Using the spin of an open shell in a 2-RDM bound: 5 electrons in 6 orbitals of H₂B···H···CH₂CH=CH₂ with H1 1.86 Å from B and 1.13 Å from C5

The reacting complex H₂B···H···CH₂CH=CH₂, with H1 1.86 Å from B and 1.13 Å from C5, in a straight line. Bond lengths in Å: B–H3 1.16. We keep 5 electrons in 6 localized ROHF/6-31G orbitals of the doublet, and freeze the other 26. Filled in the mean field: 1 = σ(H1–C5), 2 = σ(B–H3). Half filled: 3 = sp(B). Empty: 4 = p(B), 5 = σ*(B–H3), 6 = σ*(H1–C5).

H = Σ h_pq E_pq + ½ Σ (pq|rs)(E_pq E_rs − δ_qr E_ps), where E_pq = a_p†a_q + b_p†b_q, and a and b annihilate up and down electrons. Our bounds are for this finite model, defined by these rounded integrals, with h_pq = h_qp, (pq|rs) = (qp|rs) = (rs|pq) and all others zero. Repulsion integrals under 6 were replaced by their mean field. All energies are in millihartree.
h11 = −2002, h22 = −1986, h33 = −1656, h44 = −1529, h55 = −1156, h66 = −1108, h12 = −29, h13 = −66, h15 = −12, h16 = −137, h23 = −60, h25 = −58, h26 = 20, h35 = −42, h36 = 19, h45 = 1, h46 = 2, h56 = 30
(11|11) = 646, (11|22) = 200, (11|33) = 323, (11|44) = 232, (11|55) = 207, (11|66) = 617, (22|22) = 628, (22|33) = 372, (22|44) = 411, (22|55) = 585, (22|66) = 219, (33|33) = 481, (33|44) = 417, (33|55) = 385, (33|66) = 342, (44|44) = 481, (44|55) = 415, (44|66) = 252, (55|55) = 590, (55|66) = 227, (66|66) = 635
(13|13) = 40, (16|16) = 150, (23|23) = 31, (24|24) = 39, (25|25) = 136, (34|34) = 39, (35|35) = 32, (36|36) = 43, (45|45) = 28
(11|13) = −66, (11|16) = 43, (11|23) = 26, (11|25) = 24, (11|35) = −7, (11|36) = 64, (11|56) = −6, (22|13) = 41, (22|15) = 6, (22|16) = 21, (22|23) = −26, (22|25) = −48, (22|26) = −8, (22|35) = 42, (22|36) = −60, (33|12) = 7, (33|13) = 50, (33|16) = 37, (33|23) = 33, (33|25) = 64, (33|26) = −12, (33|35) = −9, (33|36) = −55, (44|13) = 48, (44|16) = 28, (44|23) = 13, (44|25) = 72, (44|26) = −10, (44|35) = −6, (44|36) = −66, (55|13) = 43, (55|16) = 22, (55|23) = −27, (55|25) = −56, (55|26) = −6, (55|35) = 30, (55|36) = −63, (66|13) = −50, (66|16) = 60, (66|23) = 27, (66|25) = 30, (66|35) = −7, (66|36) = 57
(13|16) = 35, (13|25) = 10, (13|36) = −32, (14|34) = 8, (15|35) = 6, (16|23) = 6, (16|36) = −25, (23|25) = 29, (23|26) = −9, (23|35) = 10, (23|56) = −6, (24|34) = 20, (24|45) = 29, (24|46) = −7, (25|35) = −26, (25|36) = −16, (26|35) = −6, (34|45) = 12, (34|46) = −12, (35|56) = −9

How cheaply can we narrow the window on the energy E of the lowest doublet, and how much comes from its spin alone? The variational 2-RDM (two-electron reduced density matrix) lower bound, or bootstrap, is a semidefinite program. Its unknowns are the one- and two-body moments (expectation values), and it minimizes ⟨H⟩ under conditions that the true state meets. The moments that it finds, the minimizer, need not be those of any state. They can be taken real, and averaged over spin rotations. For an open shell, averaging over rotations makes the program smaller but the bound weaker. We start with the sum rules ⟨N⟩ = 5, ⟨E_pq N⟩ = 5⟨E_pq⟩ and ⟨S²⟩ = ¾, and with ⟨O†O⟩ ≥ 0 for every O that removes two electrons (the P condition), adds two (Q) or moves one (G). Our plan from the start is to take the state with Sz = S in place of the average over rotations. In the first step we compare that with some cheap conditions, and then we set a target for the gap. At each later step we try further conditions, going on to larger ones, up to a limit, if none gains much. We shortlist them by their results, and from that list keep the cheapest that meets the target, or else the cheapest that gains at least nine tenths as much as the best.

For orbital 1, say, α1 = a1†a1, β1 = b1†b1, α1′ = 1 − α1, n1 = E11, m1 = 2 − n1, q1 = n1 − 1, S1 is its spin, and z1, s1 and d1 project on zero, single and double occupation. A configuration lists the number of electrons in each orbital. The upper bound comes from a trial state, here the lowest doublet eigenvector, at −6269.866. Its main configurations, with their weights rounded down, are 221000 97.8%, 021002 0.64%, 201020 0.63%, 121001 0.22%, 210200 0.22%, 201200 0.13%. Numbers are computed in floating point unless they are called proved. Proved bounds are rounded outwards. Unproved energies and gains can be off by 1 in their last digit, as we round them so that they add up. Working uses the printed numbers, an expectation value given without working uses the unrounded moments, and a 0 may be a small number rounded.

Step 1. P, Q and G give −6274.119, which leaves a gap of 4.253. We show a few of the moments, rounded, in units of 10⁻⁴. We mostly pick ones that differ a lot from the trial state's, or that a test below depends on.
moment | meaning | trial state | minimizer
n4 | electrons in p(B) | 75 | 226
q3 | excess electrons in sp(B) | −15 | −156
m2n4 | holes in σ(B–H3) times electrons in p(B) | 102 | 239
S3·S5 | spin correlation of sp(B) and σ*(B–H3) | −2 | 13
S4·S5 | spin correlation of p(B) and σ*(B–H3) | 0 | 17
S4·S6 | spin correlation of p(B) and σ*(H1–C5) | 0 | 16
E61 | an electron from σ(H1–C5) to σ*(H1–C5) | 9 | 6
Against the trial state, the minimizer changes the terms of H that move no electrons by +5.63. Among the others, it saves most on moving an electron from σ(H1–C5) to σ*(H1–C5) (−1.20), then a pair from σ(B–H3) to p(B) (−1.16), then a pair from σ(H1–C5) to σ*(H1–C5) (−1.16).

In this step we search separately for inequalities that involve the total spin, and reserve up to two numbered tests for them, even if other kinds of test promise more. To find the other numbered tests, we scan thousands of simple inequalities and equations at the minimizer, and pick a few that it breaks, favouring short ones with a large estimated gain.

(1) While p(B) holds one electron, the other orbitals have spin 0 or 1, to make ½ in all. Then S4·S = ½(S² + S4² − (S − S4)²) is ¾ or −¼. So S4·S ≤ ¾ s4.
⟨S4·S⟩ = ⟨¾ s4 + S1·S4 + S2·S4 + S3·S4 + S4·S5 + S4·S6⟩ = ¾(77) + 7 + 5 + 9 + 17 + 16 ≈ 112
⟨¾ s4 − S4·S⟩ = ¾(77) − 112 ≈ −54, which is impossible. The trial state gives 0.

(2) Let T = S4 + S5, the spin of p(B) and σ*(B–H3), and R = S − T. They must couple to spin ½, so T·S = ½(S² + T² − R²) is 0 if T² = 0, and otherwise has these ranges: T² = ¾, −¼ to ¾; T² = 2, −½ to 1. So T² − T·S ≥ 0.
⟨T·R⟩ = ⟨S1·S4 + S2·S4 + S3·S4 + S4·S6 + S1·S5 + S2·S5 + S3·S5 + S5·S6⟩ = 7 + 5 + 9 + 16 + 2 + (−1) + 13 + 4 = 55
With T·S = T² + T·R, ⟨T² − T·S⟩ = ⟨−T·R⟩ = −55, which is impossible. The trial state gives 2.4.

(3) An odd number of electrons in σ(B–H3), p(B) and σ*(B–H3) leaves a net spin. With Y = m2 − n4 − n5 + 1 and T = S2 − S4 + S5, Y + 2Tz is odd, so its square is at least 1, and averaging over rotations gives 3Y² + 4T² ≥ 3.
⟨Y²⟩ = ⟨1 + 3 m2 − n4 − n5 + 2 z2 + 2 d4 + 2 d5 − 2 m2n4 − 2 m2n5 + 2 n4n5⟩ = 10000 + 3(237) − 226 − 181 + 2(114) + 2(75) + 2(83) − 2(239) − 2(360) + 2(77) = 9804
⟨T²⟩ = ⟨¾ s2 + ¾ s4 + ¾ s5 − 2 S2·S4 + 2 S2·S5 − 2 S4·S5⟩ = ¾(9) + ¾(77) + ¾(15) − 2(5) + 2(−1) − 2(17) = 29.75
⟨3Y² + 4T² − 3⟩ = 3(9804) + 4(29.75) − 30000 = −469, which is impossible. The trial state gives 116.

Erdahl's T1 condition is ⟨O†O + OO†⟩ ≥ 0 for any sum O of products of three annihilators. The three-body terms cancel. T2 is like T1, but for products of a creator followed by two annihilators. Braces limit O to some orbitals. Three sets in braces give the orbitals for each of O's three factors. Doublet or quartet limits O to that spin. We can ask that a few orbitals have a positive reduced density matrix, with only the electron numbers and spins that the other orbitals can complete. Its higher moments are new unknowns, shared with any other condition on those orbitals.
A condition's cost is its number of Lagrange multipliers: one for an equation or inequality, and r(r + 1)/2 for each spin block with r rows, which makes 2034 for P, Q and G. Its least eigenvalue is that of its matrix at the current minimizer, in the moments' units, with a row for each distinct product of operators. Its gain is the rise in the bound when we add it and solve again. A density matrix has a row for each allowed state. Higher moments are chosen to make the least eigenvalue as large as possible, even where kept conditions share them.
Instead of averaging over rotations, we can take the member |ψ⟩ of the multiplet with Sz = S. Its up and down moments are then separate unknowns, the sum rules say that N↑ − 3, N↓ − 2 and S₊ = Σ a_p†b_p annihilate it, and each block has one change in Sz instead of one spin.
To search for good orbitals for a type of condition, we estimate the gains of many choices, solve with up to three of the most promising, and list the best. Other candidates may just take the orbitals of a numbered test. In all we solve with 14 conditions, and list 9.
condition | cost | least eigenvalue | gain
(1) alone | 1 | – | 0.229
(1) for every choice of orbitals | 6 | – | 0.396
(2) for every choice of orbitals | 15 | – | 0.498
T1 on {1,3,6} | 37 | −20 | 0.546
(3) for every choice of orbitals | 60 | – | 0.416
density matrix of {2,4,5} | 104 | −2.0 | 0.652
T1 on {2,5}{2,3,4}{3,4,5} | 181 | −33 | 1.024
quartet T2 on {1,2,3,6} | 300 | −30 | 0.611
P, Q and G for Sz = S | 5772 | – | 3.189
Taking Sz = S gains most in this table, but we put a low cap on the others' cost. Adding all of T1 instead would gain 2.594 at a cost of 2695. As planned, we take Sz = S from now on, and the gap falls to 1.064. We set a target of 0.1.

Step 2. The unit is now 10⁻⁵.
moment | meaning | trial state | minimizer
m1m2 | holes in σ(H1–C5) times holes in σ(B–H3) | 45 | 910
m2n4 | holes in σ(B–H3) times electrons in p(B) | 1024 | 1560
α3 − β3 | spin density of sp(B) | 99175 | 98823
α4 − β4 | spin density of p(B) | 0 | 261
E52E63 | electrons from σ(B–H3) to σ*(B–H3) and from sp(B) to σ*(H1–C5) | 1275 | 2440

The negative eigenvalues of the whole T1 matrix, over spin orbitals, add up to −2519 in those units, with most weight on products of the orbitals 136 (14%), 245 (11%), 225 (7%) and 235 (6%). Those of T2 add up to −15700, led by 3†25 (3%), 5†25 (3%), 2†25 (3%) and 4†25 (3%).

(4) In a doublet, the spins of σ(B–H3) and σ*(B–H3) are correlated equally along every axis, since 3 S2z S5z − S2·S5 has spin 2, which can't couple ½ to ½.
⟨3 S2z S5z − S2·S5⟩ = ⟨−½ α2′α5 + ½ β2′α5 + ½ α2′β5 + a2†b5†b2a5 − ½ β2′β5⟩ = −½(830) + ½(834) + ½(699) + (−4) − ½(741) = −23, which is impossible.

(5) X = β4 + α5 − α2′ takes integer values, so X(X − 1) ≥ 0.
⟨½X(X − 1)⟩ = ⟨α2′ − α2′β4 − α2′α5 + β4α5⟩ = 927 − 222 − 830 + 87 = −38, which is impossible. The trial state gives 2.2.

T2′ extends T2 by letting each of its two squares add its own single annihilators, on any of the same orbitals, to O. Spin-resolved P, Q and G count only the part of O|ψ⟩ whose spin equals its Sz = M ≥ 0. With O′ = [S₊, O] and O″ = [S₊, O′], its squared norm is ⟨O†O⟩ − ⟨O′†O′⟩/(2M + 2) + ⟨O″†O″⟩/(2(2M + 2)(2M + 3)). The quadrupole sum rules say that all two-body operators of spin 2 have zero expectation in a doublet.
We solve with 15 conditions, and list 10.
condition | cost | least eigenvalue | gain
(5) for every choice of orbitals | 60 | – | 0.022
T1 on {2,4,5} | 92 | −77 | 0.170
T2′ on {3,5}†{3}{5} | 116 | −36 | 0.002
quadrupole sum rules | 120 | – | 0.203
T2′ on {3,5} | 216 | −36 | 0.002
density matrix of {2,3,5} | 218 | – | 0.265
T1 on {1,6}{1,3,5}{3,5,6} | 526 | −77 | 0.135
spin-resolved P | 786 | −57 | 0.048
spin-resolved Q | 786 | −31 | 0.022
spin-resolved G | 3294 | −114 | 0.301
We keep spin-resolved G, and the gap falls to 0.763.

Step 3. The unit is now 10⁻⁴.
moment | meaning | trial state | minimizer
m1m2 | holes in σ(H1–C5) times holes in σ(B–H3) | 5 | 97
m2n4 | holes in σ(B–H3) times electrons in p(B) | 102 | 142
m2n5 | holes in σ(B–H3) times electrons in σ*(B–H3) | 285 | 303
α3 − β3 | spin density of sp(B) | 9918 | 9890
α4 − β4 | spin density of p(B) | 0 | 20

The negative eigenvalues of T1 add up to −172, led by 136 (17%), 245 (11%), 225 (8%) and 134 (6%). Those of T2 add up to −982, led by 3†25 (4%), 2†16 (3%), 6†16 (3%) and 2†25 (3%).

(6) This tests the amplitude for moving a pair from σ(B–H3) to p(B) with the T1 operators u = a2b2a5, v = b2a3a5, w = b1a3a5 and x = a4b4a5, writing (u,v) for ⟨u†v + vu†⟩.
(u,u) = ⟨α2β2α5 + α2′β2′α5′⟩ = ⟨α5 + α2′β2′ − α2′α5 − β2′α5⟩ = 83 + 90 − 79 − 82 = 12
(v,v) = ⟨β2α3α5 + β2′α3′α5′⟩ = ⟨β2′ − β2′α3 − β2′α5 + α3α5⟩ = 124 − 76 − 82 + 63 = 29
(w,w) = ⟨β1α3α5 + β1′α3′α5′⟩ = ⟨β1′ − β1′α3 − β1′α5 + α3α5⟩ = 104 − 73 − 17 + 63 = 77
(x,x) = ⟨α4β4α5 + α4′β4′α5′⟩ = ⟨1 − α4 − β4 − α5 + α4β4 + α4α5 + β4α5⟩ = 10000 − 64 − 43 − 83 + 43 + 12 + 5 = 9870
(u,v) = ⟨a3†a2β2′ − a3†a2α5⟩ = −4 − 10 = −14
(u,w) = ⟨−a3†b1†b2a2⟩ = −20
(u,x) = ⟨a4†b4†b2a2⟩ = −403
(v,w) = ⟨−b2†b1 + b2†b1α3 + b2†b1α5⟩ = −(−1) + (−4) + 1 = −2
(v,x) = ⟨−a4†b4†b2a3⟩ = 477
(w,x) = ⟨−a4†b4†b1a3⟩ = 166
For O = 19u − 6v + 2w + x, (O,O) = 361(12) + 36(29) + 4(77) + 9870 − 228(−14) + 76(−20) + 38(−403) − 24(−2) − 12(477) + 4(166) = −3100, which is impossible. The trial state gives 243.

(7) X = α2′ + β2′ − β4 − α5 takes integer values, so X(X − 1) ≥ 0.
⟨½X(X − 1)⟩ = ⟨β4 + α5 + α2′β2′ − α2′β4 − β2′β4 − α2′α5 − β2′α5 + β4α5⟩ = 43 + 83 + 90 − 20 − 43 − 79 − 82 + 5 = −3, which is impossible. The trial state gives 1. Mixing in 3/4 ≈ 75% of the trial state would repair it, so alone it can close at most that much of the gap.

We solve with 21 conditions, and list 12. From a long list like this one we also drop some at random, but never the best of all.
condition | cost | least eigenvalue | gain
(6) alone | 1 | – | 0.076
(7) alone | 1 | – | 0.020
(6) with any coefficients | 10 | −7.7 | 0.114
T1 on {2,4,5} | 92 | −4.6 | 0.094
(7) for every choice of orbitals | 120 | – | 0.020
quadrupole sum rules | 120 | – | 0.121
T2′ on {3,4} | 216 | −0.59 | 0.001
density matrix of {2,3,5} | 218 | – | 0.120
T1 on {2,4}{2,3,5}{3,4,5} | 526 | −9.6 | 0.161
T1 on {2,3,4,5} | 620 | −13 | 0.169
spin-resolved P | 786 | −1.5 | 0.027
spin-resolved Q | 786 | −2.0 | 0.015
We keep T1 on {2,4}{2,3,5}{3,4,5}, and the gap falls to 0.602.

Step 4. The unit is now 10⁻⁵.
moment | meaning | trial state | minimizer
m1m2 | holes in σ(H1–C5) times holes in σ(B–H3) | 45 | 858
α3 − β3 | spin density of sp(B) | 99175 | 99055
α4 − β4 | spin density of p(B) | 0 | 76
E31E63 | electrons from σ(H1–C5) to sp(B) and from sp(B) to σ*(H1–C5) | 6226 | 6485
E62E53 | electrons from σ(B–H3) to σ*(H1–C5) and from sp(B) to σ*(B–H3) | −41 | 779
Against the trial state, the minimizer changes the terms of H that move no electrons by +0.97. Among the others, it saves most on moving two electrons from σ(B–H3) and sp(B) to σ*(B–H3) and σ*(H1–C5) (−0.32), then a pair from σ(H1–C5) to σ*(H1–C5) (−0.22), then two electrons from σ(B–H3) to sp(B) and σ*(H1–C5) (−0.19).

The negative eigenvalues of T1 add up to −1124, led by 136 (15%), 134 (9%), 256 (7%) and 126 (7%). Those of T2 add up to −7078, led by 6†16 (4%), 2†16 (3%), 5†25 (3%) and 3†16 (3%).

(8) This tests the amplitude for moving an electron from σ(H1–C5) to σ*(H1–C5) with the T2 operators u = b6†a1a6, v = b3†a3a6, w = b1†a1a6 and x = b5†a3a6.
(u,u) = ⟨α1α6β6′ + α1′α6′β6⟩ = ⟨α6 − α1′α6 + α1′β6 − α6β6⟩ = 166
(v,v) = ⟨α3β3′α6 + α3′β3α6′⟩ = ⟨β3 − α3β3 + α3α6 − β3α6⟩ = 606
(w,w) = ⟨α1β1′α6 + α1′β1α6′⟩ = ⟨α1′ − α1′β1′ − α1′α6 + β1′α6⟩ = 188
(x,x) = ⟨α3β5′α6 + α3′β5α6′⟩ = ⟨β5 − α3β5 + α3α6 − β5α6⟩ = 700
(u,v) = ⟨−a3†b6†b3a1⟩ = −324
(u,w) = ⟨b6†b1α1′ − b6†b1α6⟩ = −3
(u,x) = ⟨−a3†b6†b5a1⟩ = −42
(v,w) = ⟨−a1†b3†b1a3⟩ = −77
(v,x) = ⟨b5†b3 − b5†b3α3 − b5†b3α6⟩ = −37
(w,x) = ⟨−a1†b5†b1a3⟩ = −11
For O = 13u + 7v + 3w + x, (O,O) = 169(166) + 49(606) + 9(188) + 700 + 182(−324) + 78(−3) + 26(−42) + 42(−77) + 14(−37) + 6(−11) = −3972, which is impossible. The trial state gives 3927.

The Brillouin conditions are ⟨[H, E_pq]⟩ = 0, which holds in any eigenstate.
We solve with 16 conditions, and list 12.
condition | cost | least eigenvalue | gain
(8) with any coefficients | 10 | −18 | 0.025
Brillouin conditions | 15 | – | 0.001
quadrupole sum rules | 120 | – | 0.055
T2′ on {1,2} | 216 | 92 | 0.000
density matrix of {1,3,6} | 218 | – | 0.195
T1 on {1,6}{1,2,3}{1,2,3} | 400 | −36 | 0.064
T1 on {2,3,4,5} | 620 | −13 | 0.008
T2 on {1,3,5,6}†{6}{1,3} | 672 | −22 | 0.032
spin-resolved Q | 786 | −20 | 0.010
spin-resolved P | 786 | −17 | 0.023
density matrices of {1,2,6}, {1,3,6}, {1,4,6} and {2,3,5} | 872 | – | 0.271
T2′ on {1,3,5,6}†{6}{1,3} | 1128 | −22 | 0.035
The last addition has cut the gain of T1 on {2,3,4,5} from 0.169 to 0.008. We keep the density matrices of {1,2,6}, {1,3,6}, {1,4,6} and {2,3,5}, and the gap falls to 0.331.

Step 5. The unit is now 10⁻⁴.
moment | meaning | trial state | minimizer
m1m2 | holes in σ(H1–C5) times holes in σ(B–H3) | 5 | 26
m2n4 | holes in σ(B–H3) times electrons in p(B) | 102 | 111
α3 − β3 | spin density of sp(B) | 9918 | 9911
α4 − β4 | spin density of p(B) | 0 | 4
E62E53 | electrons from σ(B–H3) to σ*(H1–C5) and from sp(B) to σ*(B–H3) | −4 | 38

The negative eigenvalues of T1 add up to −47, led by 136 (15%), 225 (8%), 245 (7%) and 134 (7%). Those of T2 add up to −272, led by 2†16 (5%), 5†25 (4%), 5†16 (4%) and 2†25 (3%).

(9) This tests the amplitude for moving an electron from σ*(B–H3) to σ*(H1–C5) with the T1 operators u = a2a4a5 and v = a2a4a6.
(u,u) = ⟨α2α4α5 + α2′α4′α5′⟩ = ⟨α2′ − α2′α4 − α2′α5 + α4α5⟩ = 89 − 16 − 74 + 1 = 0
(v,v) = ⟨α2α4α6 + α2′α4′α6′⟩ = ⟨α2′ − α2′α4 − α2′α6 + α4α6⟩ = 89 − 16 − 7 + 4 = 70
(u,v) = ⟨−a6†a5α2′ + a6†a5α4⟩ = −(−4) + 0 = 4
For O = 20u − v, (O,O) = 400(0) + 70 − 40(4) = −90, which is impossible. The trial state gives 89. So alone it can close at most 90/179 ≈ 50% of the gap.

(10) In a doublet, the spins of sp(B) and σ*(H1–C5) are correlated equally along every axis, since 3 S3z S6z − S3·S6 has spin 2, which can't couple ½ to ½.
⟨3 S3z S6z − S3·S6⟩ = ⟨½ α3α6 − ½ β3α6 − ½ α3β6 + a3†b6†b3a6 + ½ β3β6⟩ = ½(76.8) − ½(24.5) − ½(70) + 8.3 + ½(0.5) = −0.3, which is impossible.

We solve with 18 conditions, and list 12.
condition | cost | least eigenvalue | gain
(9) alone | 1 | – | 0.004
T1 on {2}{4}{5,6} | 48 | −0.27 | 0.004
quadrupole sum rules | 120 | – | 0.044
density matrix of {3,4,6} | 218 | – | 0.008
density matrix of {1,3,6} | 218 | – | 0.000
T1 on {1,2,3,6} | 620 | −1.5 | 0.025
spin-resolved P | 786 | −0.85 | 0.010
spin-resolved Q | 786 | −0.35 | 0.003
density matrices of {1,5,6}, {3,4,5}, {3,4,6} and {4,5,6} | 872 | – | 0.018
T1 on {1,2}{1,2,3}{2,3,5,6} | 1048 | −2.2 | 0.061
T2 on {2,3,5,6}†{1,3,6}{1,3,6} | 2508 | −2.3 | 0.032
T1 on {1,2,3,5,6} | 2660 | −3.3 | 0.115
We keep T1 on {1,2,3,5,6}, and the gap falls to 0.216.

Step 6. The unit is now 10⁻⁵.
moment | meaning | trial state | minimizer
d4 | p(B) doubly occupied | 375 | 392
m1m2 | holes in σ(H1–C5) times holes in σ(B–H3) | 45 | 204
α3 − β3 | spin density of sp(B) | 99175 | 99115
α4 − β4 | spin density of p(B) | 0 | 46
E52E63 | electrons from σ(B–H3) to σ*(B–H3) and from sp(B) to σ*(H1–C5) | 1275 | 1514

The negative eigenvalues of T1 add up to −211, led by 234 (14%), 134 (11%), 225 (10%) and 146 (9%). Those of T2 add up to −1605, led by 2†16 (4%), 4†24 (3%), 5†25 (3%) and 4†25 (3%).

(11) This tests the amplitude for moving an electron from sp(B) to σ*(B–H3) with the T2 operators u = b4†b3a4 and v = b4†a4b5.
(u,u) = ⟨β3α4β4′ + β3′α4′β4⟩ = ⟨β4 + β3α4 − β3β4 − α4β4⟩ = 393 + 21 − 25 − 392 = −3, which is already impossible
(v,v) = ⟨α4β4′β5 + α4′β4β5′⟩ = ⟨β4 − α4β4 + α4β5 − β4β5⟩ = 393 − 392 + 6 − 5 = 2
(u,v) = ⟨−b5†b3α4 + b5†b3β4⟩ = −(−2) + 11 = 13
For O = u − v, (O,O) = −3 + 2 − 2(13) = −27, which is impossible. The trial state gives 0.

We solve with 20 conditions, and list 12.
condition | cost | least eigenvalue | gain
T2 on {4}†{4}{3,5} | 48 | −14 | 0.005
quadrupole sum rules | 120 | – | 0.045
density matrix of {3,4,5} | 218 | – | 0.006
T1 on {4}{2,3,5}{1,2,3,5} | 504 | −15 | 0.019
spin-resolved Q | 786 | −1.4 | 0.002
spin-resolved P | 786 | −9.6 | 0.007
T1 on {1,2}{1,2,3}{2,3,5,6} | 1048 | 0.03 | 0.000
T1 on {2,3,4,5,6} | 2660 | −15 | 0.047
T2 on {2,3,4,5}†{2,3,5}{3,4,5} | 7080 | −15 | 0.015
all of T1 | 8610 | −34 | 0.103
T2′ on {2,3,5,6}†{2,3,6}{1,2,3,5,6} | 18362 | −35 | 0.137
T2 on {2,3,5,6}†{1,2,3,6}{1,2,3,5,6} | 20272 | −34 | 0.122
We keep T2′ on {2,3,5,6}†{2,3,6}{1,2,3,5,6}, and the gap falls to 0.079.

That meets the target. All three spin-resolved conditions and the quadrupole sum rules, in place of our additions, would leave 0.605. Leaving out each addition in turn would lose 0.005, 0.033, 0.019, 0.015 and 0.137. So spin-resolved G, the costliest that the target can spare, could now be dropped, which would save 3294 and leave a gap of 0.084. For comparison, P, Q and G for Sz = S would leave 0.269 with all of T1 at a cost of 8610, or 0.004 with all of T2′ at a cost of 109632.

For the conditions that we kept, the Lagrange multipliers write H as a constant plus terms with nonnegative expectation values (a sum-of-squares certificate, too long to print). Rounding them and the trial state, checking in exact arithmetic and rounding the result outwards proves −6269.945 ≤ E ≤ −6269.865.
Evaluating the certificate in the trial state shows where the remaining gap is, rounded so as to add up: 0.007 in P, 0.008 in Q, 0.002 in G, 0.010 in spin-resolved G, 0.015 in T1 on {2,4}{2,3,5}{3,4,5}, 0.007 in the density matrices of {1,2,6}, {1,3,6}, {1,4,6} and {2,3,5}, 0.007 in T1 on {1,2,3,5,6} and 0.023 in T2′ on {2,3,5,6}†{2,3,6}{1,2,3,5,6}.